Three-index conditions on a few orbitals: thioacetone (C₃H₆S), (10e, 9o)

The model geometry is C2v, with these bond lengths in Å: C1–C2, C2–C3 1.49; C2–S 1.62; C1–H1, C1–H3, C3–H5, C3–H6 1.09; C1–H2, C3–H4 1.09. Angles: C3–C2–C1 117°, H2–C1–C2 111°, H1–C1–C2 110°. Dihedrals: H1–C1–C2–C3 −59°, C3–C2–C1–H2 180°, S–C2–C1–H2 0°. H is the Coulomb Hamiltonian of 10 electrons in the 9 natural orbitals of a ¹A₁ CASSCF/def2-SVP solution, with 15 inner orbitals (7 a₁, 1 a₂, 2 b₁, 5 b₂) kept full. This finite model is defined by its integrals in double precision, and its lower bounds say nothing about the continuum.

Orbitals (C2v labels; main atomic weights):
1 (a₁): on S; S 3s 86%, C2 2p 10%
2 (a₁): σ(C1–H2, C3–H4); C1/C3 2p 46%, H2/H4 1s 41%
3 (b₂): σ(C1–H2, C3–H4); C1/C3 2p 47%, H2/H4 1s 44%
4 (a₁): σ(C2–S); S 3p 53%, C2 2p 30%
5 (b₁): π(C2–S); S 3p 60%, C2 2p 38%
6 (b₁): π*(C2–S); C2 2p 56%, S 3p 39%
7 (a₁): σ*(C2–S); S 3p 42%, C2 2p 24%, C2 2s 17%
8 (a₁): σ*(C1–H2, C3–H4); H2/H4 1s 54%, C1/C3 2p 27%
9 (b₂): σ*(C1–H2, C3–H4); H2/H4 1s 53%, C1/C3 2p 33%

The determinant Φ with occupations |222220000⟩ lies at −514.3968 hartree. E is H's lowest singlet eigenvalue, in millihartree (mEh) from there, and −E will be called the correlation energy. On which orbitals must T1 and T2′ be imposed to mend the DQG lower bound?

Energy bounds are rounded outwards (lower ones down, upper ones up). The gaps and percentages that follow come from the printed numbers.

⟨H⟩ is linear in the one- and two-electron density matrices (the moments), so its minimum under conditions that every state obeys is a lower bound, here certified in interval arithmetic. The minimizing moments are called the optimum. With annihilators a, occupations n = a†a and their total N, ⟨B†B⟩ ≥ 0 for any linear combination B of monomials aa (D), a†a† (Q) or a†a (G). For aaa (T1) or a†aa (T2), the three-electron terms cancel in ⟨B†B + BB†⟩ ≥ 0. T2′ is ⟨B†B + CC†⟩ ≥ 0, where C is of type a†aa and B adds single annihilators to it. The moments are spin-invariant, and obey the sum rules ⟨X(N − 10)⟩ = ⟨XS_z⟩ = 0 for X = 1 or a†a.

Full CI (1,436 ¹A₁ functions) gives a state Ψ with the leading weights |222220000⟩ 0.931, |222202000⟩ 0.030, |222111100⟩ 0.013, |211220011⟩ 0.0078, |222020200⟩ 0.0046, |220220002⟩ 0.0022 and occupations 1.997, 1.983, 1.982, 1.973, 1.923, 0.080, 0.027, 0.018, 0.017. Ψ proves E ≤ −90.3094 and is numerically exact, so a lower bound's gap to that is its own slack. DQG gives E ≥ −93.49 in 0.3 s, a gap of 3.1806 mEh, or 3.5% of the correlation energy.

Restricted to k orbitals, T1 and T2′ are matrices with one row for each operator, or k(2k² − k + 1) spin-adapted rows. The DQG optimum, with (uncertified) occupations 1.995, 1.983, 1.982, 1.971, 1.917, 0.089, 0.029, 0.018, 0.017, violates them by over 10⁻⁵ on 3 of the 36 pairs, 35 of the 84 triples and 102 of the 126 quadruples of orbitals. An eigenvalue is the least value of a condition's mean square over B with coefficients of norm 1. Each line below adds the conditions on one of the most violated sets to DQG, or on all sets of a size at once, as separate matrices.
orbitals | rows | lowest eigenvalue | E ≥ | DQG gap closed
{1,6} | 14 | −0.00012 | −93.49 | 0%
{1,7} | 14 | −0.00009 | −93.49 | 0%
{4,5,6} | 48 | −0.0015 | −93.43 | 1.9%
{2,3,6} | 48 | −0.0015 | −93.48 | 0.3%
{1,2,7} | 48 | −0.0011 | −93.48 | 0.3%
{4,5,6,7} | 116 | −0.0051 | −93.03 | 14%
{1,4,5,6} | 116 | −0.0026 | −92.98 | 16%
{4,5,6,8} | 116 | −0.0017 | −93.42 | 2.2%
{2,4,5,6} | 116 | −0.0016 | −93.41 | 2.5%
all pairs | 504 | – | −93.48 | 0.3%
all triples | 4032 | – | −93.10 | 12%

Now grow the best of those quadruples, 1 [on S], 4 [σ(C2–S)], 5 [π(C2–S)] and 6 [π*(C2–S)], by adding each time the orbital that exposes the lowest eigenvalue. The DQG optimum violates T1 on the set. Take B₁ = a₅↑a₁↓a₁↑, B₂ = a₅↑a₄↑a₁↓, B₃ = a₅↑a₄↓a₄↑ and B₄ = a₆↓a₆↑a₅↑ (braces are anticommutators).
rounded mean of | Ψ | DQG
{B₁†, B₁} = n₁↑n₁↓n₅↑ + (1−n₁↑)(1−n₁↓)(1−n₅↑) = 1 − n₁↑ − n₁↓ − n₅↑ + n₁↑n₁↓ + n₁↑n₅↑ + n₁↓n₅↑ | 0.9596 | 0.9564
{B₂†, B₂} = n₁↓n₄↑n₅↑ + (1−n₁↓)(1−n₄↑)(1−n₅↑) | 0.9500 | 0.9474
{B₃†, B₃} = n₄↑n₄↓n₅↑ + (1−n₄↑)(1−n₄↓)(1−n₅↑) | 0.9490 | 0.9471
{B₄†, B₄} = n₅↑n₆↑n₆↓ + (1−n₅↑)(1−n₆↑)(1−n₆↓) | 0.0022 | 0.0012
{B₁†, B₂} = −[n₁↓n₅↑ − (1−n₁↓)(1−n₅↑)]a†₁↑a₄↑ = (1 − n₁↓ − n₅↑)a†₁↑a₄↑ | −0.0006 | −0.0009
{B₁†, B₃} = [n₅↑ + (1−n₅↑)]a†₁↑a†₁↓a₄↓a₄↑ = a†₁↑a†₁↓a₄↓a₄↑ | 0.0022 | 0.0030
{B₁†, B₄} = [n₅↑ + (1−n₅↑)]a†₁↑a†₁↓a₆↓a₆↑ = a†₁↑a†₁↓a₆↓a₆↑ | −0.0211 | −0.0242
{B₂†, B₃} = −[n₄↑n₅↑ − (1−n₄↑)(1−n₅↑)]a†₁↓a₄↓ = (1 − n₄↑ − n₅↑)a†₁↓a₄↓ | 0.0007 | 0.0008
{B₂†, B₄} = [n₅↑ + (1−n₅↑)]a†₁↓a†₄↑a₆↓a₆↑ = a†₁↓a†₄↑a₆↓a₆↑ | 0.0144 | 0.0204
{B₃†, B₄} = [n₅↑ + (1−n₅↑)]a†₄↑a†₄↓a₆↓a₆↑ = a†₄↑a†₄↓a₆↓a₆↑ | −0.0288 | −0.0258
For B = B₁ − B₂ + B₃ + 31B₄, the last column gives ⟨B†B + BB†⟩ = 0.9564 + 0.9474 + 0.9471 + 961×0.0012 + 2×0.0009 + 2×0.0030 − 62×0.0242 − 2×0.0008 − 62×0.0204 − 62×0.0258 = −0.3545, against 0.9904 in Ψ.
The DQG optimum violates T2′ on the set. Take B₁ = a†₆↓a₄↑a₁↑ and B₂ = a†₁↓a₆↑a₁↑.
rounded mean of | Ψ | DQG
{B₁†, B₁} = n₁↑n₄↑(1−n₆↓) + (1−n₁↑)(1−n₄↑)n₆↓ = n₆↓ + n₁↑n₄↑ − n₁↑n₆↓ − n₄↑n₆↓ | 0.9518 | 0.9480
{B₂†, B₂} = n₁↑(1−n₁↓)n₆↑ + (1−n₁↑)n₁↓(1−n₆↑) | 0.0004 | −0.0001
{B₁†, B₂} = [n₁↑ + (1−n₁↑)]a†₁↓a†₄↑a₆↓a₆↑ = a†₁↓a†₄↑a₆↓a₆↑ | 0.0144 | 0.0204
The last column's −0.0001 for B₂ is already impossible, and the cross term makes it worse. For B = B₁ − 28B₂, ⟨B†B + BB†⟩ = 0.9480 − 784×0.0001 − 56×0.0204 = −0.2728, against 0.4590 in Ψ. With 116 rows on {1,4,5,6} (0.4 s), E ≥ −92.98: 16% of the DQG gap is closed.

Adding orbital 2, 3, 7, 8 or 9 would expose an eigenvalue of −0.0018, −0.00006, −0.0047, −0.00086 or −0.00005, so 7 [σ*(C2–S)] is next. The previous optimum violates T1 on the enlarged set. Take B₁ = a₇↑a₆↑a₅↓ and B₂ = a₇↓a₇↑a₄↑.
rounded mean of | Ψ | optimum
{B₁†, B₁} = n₅↓n₆↑n₇↑ + (1−n₅↓)(1−n₆↑)(1−n₇↑) = 1 − n₅↓ − n₆↑ − n₇↑ + n₅↓n₆↑ + n₅↓n₇↑ + n₆↑n₇↑ | 0.0047 | 0.0044
{B₂†, B₂} = n₄↑n₇↑n₇↓ + (1−n₄↑)(1−n₇↑)(1−n₇↓) | 0.0022 | 0.0017
{B₁†, B₂} = −[n₇↑ + (1−n₇↑)]a†₅↓a†₆↑a₇↓a₄↑ = −a†₅↓a†₆↑a₇↓a₄↑ | 0.0024 | 0.0034
In the last column the cross term's size exceeds the Cauchy–Schwarz limit √(0.0044×0.0017) = 0.0027. For B = B₁ − 2B₂, ⟨B†B + BB†⟩ = 0.0044 + 4×0.0017 − 4×0.0034 = −0.0024, against 0.0039 in Ψ.
The previous optimum violates T2′ on the enlarged set. Take B₁ = a†₄↓a₅↑a₄↑ and B₂ = a†₆↓a₇↑a₄↑.
rounded mean of | Ψ | optimum
{B₁†, B₁} = n₄↑(1−n₄↓)n₅↑ + (1−n₄↑)n₄↓(1−n₅↑) = n₄↓ − n₄↑n₄↓ + n₄↑n₅↑ − n₄↓n₅↑ | 0.0049 | 0.0050
{B₂†, B₂} = n₄↑(1−n₆↓)n₇↑ + (1−n₄↑)n₆↓(1−n₇↑) | 0.0023 | 0.0008
{B₁†, B₂} = [n₄↑ + (1−n₄↑)]a†₅↑a†₆↓a₇↑a₄↓ = a†₅↑a†₆↓a₇↑a₄↓ | −0.0024 | −0.0034
In the last column the cross term's size exceeds the Cauchy–Schwarz limit √(0.0050×0.0008) = 0.0020. For B = B₁ + 2B₂, ⟨B†B + BB†⟩ = 0.0050 + 4×0.0008 − 4×0.0034 = −0.0054, against 0.0045 in Ψ. With 230 rows on {1,4,5,6,7} (0.5 s), E ≥ −92.178: 41% of the DQG gap is closed.

Adding orbital 2, 3, 8 or 9 would expose an eigenvalue of −0.0057, −0.00039, −0.0042 or −0.0012, so 2 [σ(C1–H2, C3–H4)] is next. The previous optimum violates T1 on the enlarged set. Take B₁ = a₇↑a₆↑a₂↑ and B₂ = a₇↑a₆↑a₄↑.
rounded mean of | Ψ | optimum
{B₁†, B₁} = n₂↑n₆↑n₇↑ + (1−n₂↑)(1−n₆↑)(1−n₇↑) = 1 − n₂↑ − n₆↑ − n₇↑ + n₂↑n₆↑ + n₂↑n₇↑ + n₆↑n₇↑ | 0.0107 | 0.0050
{B₂†, B₂} = n₄↑n₆↑n₇↑ + (1−n₄↑)(1−n₆↑)(1−n₇↑) | 0.0004 | 0.0004
{B₁†, B₂} = [n₆↑n₇↑ − (1−n₆↑)(1−n₇↑)]a†₂↑a₄↑ = −(1 − n₆↑ − n₇↑)a†₂↑a₄↑ | 0.0015 | 0.0023
In the last column the cross term's size exceeds the Cauchy–Schwarz limit √(0.0050×0.0004) = 0.0014. For B = B₁ − 2B₂, ⟨B†B + BB†⟩ = 0.0050 + 4×0.0004 − 4×0.0023 = −0.0026, against 0.0063 in Ψ.
The previous optimum violates T2′ on the enlarged set. Take B₁ = a†₅↓a₇↑a₂↑, B₂ = a†₇↓a₇↑a₆↑ and B₃ = a†₅↓a₇↑a₄↑.
rounded mean of | Ψ | optimum
{B₁†, B₁} = n₂↑(1−n₅↓)n₇↑ + (1−n₂↑)n₅↓(1−n₇↑) = n₅↓ − n₂↑n₅↓ + n₂↑n₇↑ − n₅↓n₇↑ | 0.01290 | 0.00894
{B₂†, B₂} = n₆↑n₇↑(1−n₇↓) + (1−n₆↑)(1−n₇↑)n₇↓ | 0.00489 | 0.00473
{B₃†, B₃} = n₄↑(1−n₅↓)n₇↑ + (1−n₄↑)n₅↓(1−n₇↑) | 0.00186 | 0.00196
{B₁†, B₂} = [n₇↑ + (1−n₇↑)]a†₂↑a†₇↓a₆↑a₅↓ = a†₂↑a†₇↓a₆↑a₅↓ | 0.00022 | 0.00120
{B₁†, B₃} = [(1−n₅↓)n₇↑ − n₅↓(1−n₇↑)]a†₂↑a₄↑ = −(n₅↓ − n₇↑)a†₂↑a₄↑ | 0.00144 | 0.00282
{B₂†, B₃} = [n₇↑ + (1−n₇↑)]a†₅↓a†₆↑a₇↓a₄↑ = a†₅↓a†₆↑a₇↓a₄↑ | −0.00239 | −0.00235
For B = B₁ − B₂ − 2B₃, the last column gives ⟨B†B + BB†⟩ = 0.00894 + 0.00473 + 4×0.00196 − 2×0.00120 − 4×0.00282 − 4×0.00235 = −0.00157, against 0.00947 in Ψ. With 402 rows on {1,2,4,5,6,7} (1 s), E ≥ −91.694: 56% of the DQG gap is closed.

Adding orbital 3, 8 or 9 would expose an eigenvalue of −0.0076, −0.0064 or −0.00069, so 3 [σ(C1–H2, C3–H4)] is next. With 644 rows on {1,2,3,4,5,6,7} (1.6 s), E ≥ −91.629: 59% of the DQG gap is closed.

Adding orbital 8 or 9 would expose an eigenvalue of −0.0033 or −0.0012, so 8 [σ*(C1–H2, C3–H4)] is next. With 968 rows on {1,2,3,4,5,6,7,8} (4.4 s), E ≥ −90.836: 83% of the DQG gap is closed.

Orbital 9 [σ*(C1–H2, C3–H4)] comes last. With 1,386 rows on {1,2,3,4,5,6,7,8,9} (8.2 s), E ≥ −90.4083: 97% of the DQG gap is closed, and 0.0989 mEh (0.11% of the correlation energy) is left.

Leaving one orbital out loses part of the full gain, from DQG to T1 and T2′ on all orbitals:
orbital | occupation in Ψ | E ≥ | share of the full gain lost
1 [on S] | 1.997 | −91.880 | 48%
2 [σ(C1–H2, C3–H4)] | 1.983 | −91.486 | 35%
3 [σ(C1–H2, C3–H4)] | 1.982 | −90.838 | 14%
4 [σ(C2–S)] | 1.973 | −92.64 | 72%
5 [π(C2–S)] | 1.923 | −92.222 | 59%
6 [π*(C2–S)] | 0.080 | −92.216 | 59%
7 [σ*(C2–S)] | 0.027 | −92.48 | 67%
8 [σ*(C1–H2, C3–H4)] | 0.018 | −91.506 | 36%
9 [σ*(C1–H2, C3–H4)] | 0.017 | −90.836 | 14%

So 6 of the 9 orbitals, with 29% of the rows, bring 58% of what all 9 gain.